A one-dimensional cluster A₂BC with contact forces

The real line holds two bosons A of mass 4, one particle B of mass 9 and a fixed centre C. H = Σpᵢ²/2mᵢ + Σgᵢⱼδ(xᵢ − xⱼ) over six pairs (ħ = 1), where g(AA) = −3, g(AB) = −4, g(AC) = −1 and g(BC) = −3. Is A₂BC stable, and where is the bottom E of its spectrum?

Decimal bounds, including those on the margin of stability, are rounded outwards (lower ones down, upper ones up). Percentages come from the printed bounds.

A pair of reduced mass μ has the cusp exp(−κ|x|), with κ = −μg: κ(AA) = 3 × 2 = 6, κ(AB) = 4 × 36/13 = 144/13, κ(AC) = 1 × 4 = 4 and κ(BC) = 3 × 9 = 27. So A₂ is bound at −½ × 6 × 3 = −9, AB is bound at −½ × 144/13 × 4 = −288/13, AC is bound at −½ × 4 × 1 = −2 and BC is bound at −½ × 27 × 3 = −81/2.

Share each particle's kinetic energy equally among its attractive pairs (three for A, three for B), which then have reduced masses μ(AA) = 6, μ(AB) = 108/13, μ(AC) = 12 and μ(BC) = 27. That gives E ≥ −Σμg²/2 = −7629/26 ≥ −293.4231.

Barta: E is at least the least Hψ/ψ of any positive ψ. The product ψ of the six cusps cancels every δ, and decays in each gap at the rate a = Σκ of the pairs spanning it. With vᵢ = −∂ᵢ ln ψ/mᵢ, the six orderings up to reflection have
ordering | a | v | Hψ/ψ = −Σ½mv² | probability
AABC | 274/13, 392/13, 35 | −137/26, −59/26, −7/13, 0 | −18769/338 − 3481/338 − 441/338 = −22691/338 | 0.2441
AACB | 274/13, 392/13, 639/13 | −137/26, −59/26, 0, 71/13 | −18769/338 − 3481/338 − 45369/338 = −67619/338 | 0.1738
ABAC | 274/13, 625/13, 35 | −137/26, −3, 85/26, 0 | −18769/338 − 81/2 − 7225/338 = −39683/338 | 0.1531
ABCA | 274/13, 625/13, 274/13 | −137/26, −3, 0, 137/26 | −18769/338 − 81/2 − 18769/338 = −51227/338 | 0.2543
ACAB | 274/13, 625/13, 639/13 | −137/26, 0, −7/26, 71/13 | −18769/338 − 49/338 − 45369/338 = −64187/338 | 0.1090
BAAC | 639/13, 625/13, 35 | −71/13, 7/26, 85/26, 0 | −45369/338 − 49/338 − 7225/338 = −52643/338 | 0.0657
The least value, in AACB, proves E ≥ −67619/338 ≥ −200.0563. The probabilities go as 1/Πa, and averaging with their unrounded values gives E ≤ −138.6049.

The v need not be a gradient. Squaring ∂ᵢ + mᵢvᵢ proves E ≥ −max Σ½mv² whenever the separation speeds of two neighbours, before and after their exchange, add up to at least −2g: 6 for AA, 8 for AB, 2 for AC and 6 for BC. The centre C keeps v = 0. The optimum rounds to this, with v reversed and negated in mirror images.
ordering | v | Σ½mv²
AABC | −7.06, −4.06, −1.75, 0 | 146.43565
AACB | −5.25, −2.25, 0, 4.25 | 146.53125
ABAC | −6.56, −3.28, 2.41, 0 | 146.0962
ABCA | −5.79, −3, 0, 4.41 | 146.4444
ACAB | −4.24, 0, −0.25, 4.96 | 146.7874
BAAC | −5.48, −0.76, 2.24, 0 | 146.3272
In ABCA, for instance, AB has 2.79 + 5.21 = 8 with BACA, BC has 3 + 3 = 6 with ACBA and CA has 4.41 − 2.41 = 2 with ABAC. Hence E ≥ −146.7874.

For an upper bound, let the rate in a gap depend freely on the two groups that it separates: a = 21.6 for A–ABC, 45.7 for B–A₂C, 42.9 for C–A₂B, 33.2 for A₂–BC and 49.2 for AB–AC.
ordering | probability, rounded to sum to 1 | v | Σ½mv² | contacts Σga
AABC | 0.2038 | −5.4, −2.9, −97/90, 0 | 80.37 | −64.8 − 132.8 − 128.7 = −326.3
AACB | 0.1913 | −5.4, −2.9, 0, 457/90 | 191.2 | −64.8 − 33.2 − 137.1 = −235.1
ABAC | 0.1376 | −5.4, −46/15, 1.575, 0 | 105.6 | −86.4 − 196.8 − 42.9 = −326.1
ABCA | 0.2732 | −5.4, −46/15, 0, 5.4 | 159.0 | −86.4 − 147.6 − 21.6 = −255.6
ACAB | 0.1291 | −5.4, 0, 0.875, 457/90 | 175.9 | −21.6 − 49.2 − 182.8 = −253.6
BAAC | 0.0650 | −457/90, −0.875, 1.575, 0 | 122.5 | −182.8 − 147.6 − 42.9 = −373.3
The unrounded entries give E ≤ −141.5983, and sums of 3, 8 and 24 such functions, with identical particles told apart and then symmetrized, give −142.2746, −143.6677 and −144.0320 (0.81 s).

Against E ≤ −144.0320, relative gaps are 104% for shared kinetic energy, 39% for Barta and 1.7% for the unrounded v, whose bound is −146.4693 (10 ms). Uncertified, the optimum's multipliers (and the trial state) give probability 0.300 (0.292) to ABCA, 0.226 (0.208) to AACB and 0.143 (0.175) to AABC, the trial state's three likeliest orderings, while ⟨δ⟩ is 11.99 (11.92) for AA, 16.32 (15.98) for AB, 14.71 (14.96) for AC and 32.32 (31.54) for BC.

The same bound on the fragments gives thresholds of at least −78.4279 for A + ABC, at least −69.3199 for C + A₂B, −99/2 for A₂ + BC, −314/13 for AB + AC and at least −17.1633 for B + A₂C. So A₂BC is stable, by at least 65.6041, or about 46% of |E|.